Free energy of the spin-1 Ising antiferromagnet in a field on the pyrochlore lattice

The infinite pyrochlore lattice has sites A, B, C and D in each cell (x,y,z). The bonds are A–B, A–B(−1,0,0), A–C, A–C(0,−1,0), A–D, A–D(0,0,−1), B–C, B–C(1,−1,0), B–D, B–D(1,0,−1), C–D, C–D(0,1,−1) and their translates, where a bare letter means cell 0. Each site has a spin σ = +1, 0 or −1. The Boltzmann weight has a factor (7/8)^(σᵢσⱼ) for each bond and (3/2)^σᵢ for each site. Z sums these weights on a box of N sites with free boundaries. Bound p = lim (ln Z)/N, which is −βf per site.

Bounds are rounded outwards (lower ones down, upper ones up). Gaps and percentages come from the printed numbers.

Give the states +, 0, − independent probabilities (5/12, 1/3, 1/4) on every site. By Gibbs–Bogoliubov, p is at least any state's entropy plus its mean log weight, here 1.0776 + (1/12) ln(7/8) + (1/6) ln(3/2), so p ≥ 1.1340.

Order the sites by z, then y, then x, then letter, and write the weight as a product of one factor W per site, which depends on that site and on a few earlier ones, its shield. Summing over the last site turns its W into a number R(shield), and so on backwards, so each site multiplies Z by between min R and max R. Moving a positive factor from some sites in one W to their translates in another leaves p unchanged, and can make R more even. Each site is numbered 0, and its shield 1, 2, … is the first k of its list.
A: B(−1,0,0), C(0,−1,0), D(0,0,−1), D(0,1,−1), C(1,−1,0), D(1,0,−1), D(1,1,−1)
B: A, C(1,−1,0), D(1,0,−1), D(0,1,−1), D(1,1,−1), C(2,−1,0), D(2,0,−1)
C: B, A, D(0,1,−1), D(0,2,−1), D(−1,2,−1), D(1,1,−1), C(−1,0,0)
D: C, B, A, D(−1,0,0), D(1,−1,0), D(0,−1,0), D(1,1,−1)

With nothing moved, only the sites that interact with site 0 matter.
A: W = (7/8)^(σ₀σ₁ + σ₀σ₂ + σ₀σ₃) · (3/2)^σ₀. The 27 sums run from R(+++) = 1.005 + 1 + 0.995 = 3.000 to R(−−−) = 2.239 + 1 + 0.447 = 3.686.
B: W = (7/8)^(σ₀σ₁ + σ₀σ₂ + σ₀σ₃) · (3/2)^σ₀. The 27 sums run from R(+++) = 1.005 + 1 + 0.995 = 3.000 to R(−−−) = 2.239 + 1 + 0.447 = 3.686.
C: W = (7/8)^(σ₀σ₁ + σ₀σ₂ + σ₀σ₃) · (3/2)^σ₀. The 27 sums run from R(+++) = 1.005 + 1 + 0.995 = 3.000 to R(−−−) = 2.239 + 1 + 0.447 = 3.686.
D: W = (7/8)^(σ₀σ₁ + σ₀σ₂ + σ₀σ₃) · (3/2)^σ₀. The 27 sums run from R(+++) = 1.005 + 1 + 0.995 = 3.000 to R(−−−) = 2.239 + 1 + 0.447 = 3.686.
Hence, rounding outwards, 3.000 × 3.000 × 3.000 × 3.000 ≤ e^(4p) ≤ 3.686 × 3.686 × 3.686 × 3.686, and 1.098 ≤ p ≤ 1.305.

At k = 3, move factors from 1 of A to 0 of B; 1 of B to 0 of A; 2 of B to 0 of C; 2 of C to 0 of A; 1 of C to 0 of B; 3 of D to 0 of A; 2 of D to 0 of B and 1 of D to 0 of C.
A: W = (7/8)^(σ₀σ₁ + σ₀σ₂ + σ₀σ₃) · (3/2)^σ₀ · (21/20)^σ₁ · (23/24)^σ₀ · (21/22)^σ₀ · (27/28)^σ₀. The 27 sums run from R(−++) = 1.103 + 0.952 + 0.823 = 2.878 to R(+−−) = 1.588 + 1.050 + 0.694 = 3.332.
B: W = (7/8)^(σ₀σ₁ + σ₀σ₂ + σ₀σ₃) · (3/2)^σ₀ · (20/21)^σ₀ · (24/23)^σ₁ · (31/30)^σ₂ · (27/28)^(2σ₀). The 27 sums run from R(−−+) = 1.408 + 0.927 + 0.611 = 2.946 to R(++−) = 1.253 + 1.078 + 0.928 = 3.259.
C: W = (7/8)^(σ₀σ₁ + σ₀σ₂ + σ₀σ₃) · (3/2)^σ₀ · (30/31)^σ₀ · (22/21)^σ₂ · (28/27)^(−σ₀ + σ₁). The 27 sums run from R(−−+) = 1.4725 + 0.9205 + 0.5754 ≈ 2.968 to R(++−) = 1.331 + 1.086 + 0.887 = 3.304.
D: W = (7/8)^(σ₀σ₁ + σ₀σ₂ + σ₀σ₃) · (3/2)^σ₀ · (28/27)^(σ₁ + σ₂ + σ₃). The 27 sums run from R(+0−) = 1.500 + 1 + 0.667 = 3.167 to R(+++) = 1.121 + 1.115 + 1.110 = 3.346.
Hence, rounding outwards, 2.877 × 2.946 × 2.968 × 3.166 ≤ e^(4p) ≤ 3.333 × 3.260 × 3.305 × 3.346, and 1.094 ≤ p ≤ 1.198.

Next, arbitrary moved factors are optimized for each side separately, the lower one by a local search. The upper bound is then the Markov entropy decomposition, which replaces the entropy per site by that of a site given its shield. Gaps are relative to Δ = p − 1.0986, the gain over uniformly random states, which is 0.0456 at the midpoint of the best bounds.
k | shield states | p ≥ | p ≤ | gap/Δ | time
3 | 108 | 1.1406 | 1.1475 | 15% | 0.2 s
4 | 324 | 1.1422 | 1.1461 | 8.6% | 0.3 s
5 | 972 | 1.1426 | 1.1457 | 6.8% | 0.6 s
6 | 2,916 | 1.14387 | 1.14444 | 1.3% | 2 s
7 | 8,748 | 1.14400 | 1.14431 | 0.68% | 19 s

The Bethe approximation, 1.1454, lies 2.4% of Δ above the best upper bound. At k = 4, the upper bound is 1.305 with nothing moved, 1.1677 with one-site factors, 1.1462 with pairs and 1.1461 with triples, as with all factors.

The local distribution that attains the k = 7 upper bound has, uncertified, ⟨σᵢσⱼ⟩ = −0.019 and ⟨σᵢ⟩ = 0.171, against 0.028 and 0.167 in the product state. With the weight (3/2)^(σᵢ) changed to w^(σᵢ), w = 25/17 gives p ≤ 1.14100 and w = 153/100 gives p ≤ 1.14779. As p is convex in ln w, with slope ⟨σᵢ⟩, chords to p ≥ 1.14400 prove 0.151 ≤ ⟨σᵢ⟩ ≤ 0.192, averaged over sites.